Bazley against Temple for masses 2, 1 and 200 and charges −1/2, −1 and 2

In the 3D continuum (ħ = 1), three particles with masses 2, 1 and 200 and charges −1/2, −1 and 2 have
H = p₁²/4 + p₂²/2 + p₃²/400 + 1/(2r₁₂) − 1/r₁₃ − 2/r₂₃.
E is the bottom of the spectrum at zero total momentum.

Final and intermediate bounds are rounded outwards (lower ones down, upper ones up). Gaps come from the printed bounds.

1. Bazley's projection. Dropping p₃²/400 leaves the masses 2 and 1 around a fixed centre. Without 1/(2r₁₂) the ground state is exp(−2r₁₃ − 2r₂₃), at −1 − 2 = −3, and the next level is 3/4 higher. That alone gives E ≥ −3. The bare ground state has ⟨r₁₂⟩ = 35/(16·2) = 35/32, so by Cauchy–Schwarz 1/(2r₁₂) is at least (1/2)/(35/32) times its projector. That lifts this one state and leaves the next level where it is.
E ≥ −3 + min((1/2)/(35/32), 3/4) = −89/35 ≥ −2.5429. It also shows that H's second level is at least −2.25.

2. Unscreened exponents. For ψ = exp(−1.98r₁₃ − 1.99r₂₃),
Hψ/ψ = −2.97985125 − 0.0001/r₁₃ − 0.00005/r₂₃ + 1/(2r₁₂) − 0.019701·cos θ, with θ the angle at 3.
1/r₁₃ has mean and standard deviation 1.98, and 1/r₂₃ has 1.99; cos θ has mean 0 and variance 1/3. These are independent. Particle 2's cloud has the potential 1/r − (1.99 + 1/r)e^(−3.98r), and ⟨1/r₁₂²⟩ = ∫k dk/((1 + k²/15.6816)(1 + k²/15.8404))².
⟨1/r₁₂⟩ = 1.98·1.99·(1.98² + 3·1.98·1.99 + 1.99²)/3.97³ ≈ 1.240616
⟨1/r₁₂²⟩ = 2·3.9402²·7.8805/0.0397² − 8·3.9402⁴·ln(1.99/1.98)/0.0397³ ≈ 2.626780, so Var(1/r₁₂) ≈ 1.0877
⟨1/(r₁₂r₁₃)⟩ = 1.98²·1.99·5.96/3.97² ≈ 2.950181, so their covariance is about 0.49376
⟨1/(r₁₂r₂₃)⟩ = 1.99²·1.98·5.95/3.97² ≈ 2.960106, so their covariance is about 0.49128
⟨cos θ/r₁₂⟩ = 3.9402²/3.97³ ≈ 0.24812
H's mean is −2.97985125 − 0.0001·1.98 − 0.00005·1.99 + (1/2)·1.240616, between −2.3599 and −2.3598, so E ≤ −2.3598. Its variance, about (0.0001·1.98)² + (0.00005·1.99)² + 0.019701²/3 + (1/4)·1.0877 − 0.0001·0.49376 − 0.00005·0.49128 − 0.019701·0.24812, is at most 0.2671.
Temple's inequality, mean − variance/(second level − mean), gives E ≥ −2.3599 − 0.2671/(2.3598 − 2.25) ≥ −4.7926.

3. Screened exponents. For ψ = exp(−1.6r₁₃ − 1.9r₂₃),
Hψ/ψ = −2.460425 − 0.192/r₁₃ − 0.0905/r₂₃ + 1/(2r₁₂) − 0.0152·cos θ.
1/r₁₃ has mean and standard deviation 1.6, and 1/r₂₃ has 1.9.
⟨1/r₁₂⟩ = 1.6·1.9·(1.6² + 3·1.6·1.9 + 1.9²)/3.5³ ≈ 1.084119
⟨1/r₁₂²⟩ = 2·3.04²·6.17/1.05² − 8·3.04⁴·ln(1.9/1.6)/1.05³ ≈ 2.008818, so Var(1/r₁₂) ≈ 0.83350
⟨1/(r₁₂r₁₃)⟩ = 1.6²·1.9·5.4/3.5² ≈ 2.144131, so their covariance is about 0.40954
⟨1/(r₁₂r₂₃)⟩ = 1.9²·1.6·5.1/3.5² ≈ 2.404702, so their covariance is about 0.34488
⟨cos θ/r₁₂⟩ = 3.04²/3.5³ ≈ 0.21555
H's mean is −2.460425 − 0.192·1.6 − 0.0905·1.9 + (1/2)·1.084119, between −2.3976 and −2.3975, so E ≤ −2.3975. Its variance, about (0.192·1.6)² + (0.0905·1.9)² + 0.0152²/3 + (1/4)·0.83350 − 0.192·0.40954 − 0.0905·0.34488 − 0.0152·0.21555, is at most 0.2193.
Temple's inequality gives E ≥ −2.3976 − 0.2193/(2.3975 − 2.25) ≥ −3.8844.

Result: −2.5429 ≤ E ≤ −2.3975. Relative to the trial state's total binding, 2.3975, the gaps are 25.1% (no repulsion), 6.1% (Bazley), 99.9% (Temple, unscreened exponents) and 62.0% (Temple, screened exponents). A large basis gives −2.4173 (uncertified), 0.1256 above the lower bound and 0.0198 below the upper. By Eckart's inequality, the ground state's weight in exp(−1.6r₁₃ − 1.9r₂₃) is at least (2.3975 − 2.25)/(2.5429 − 2.25) ≥ 0.50.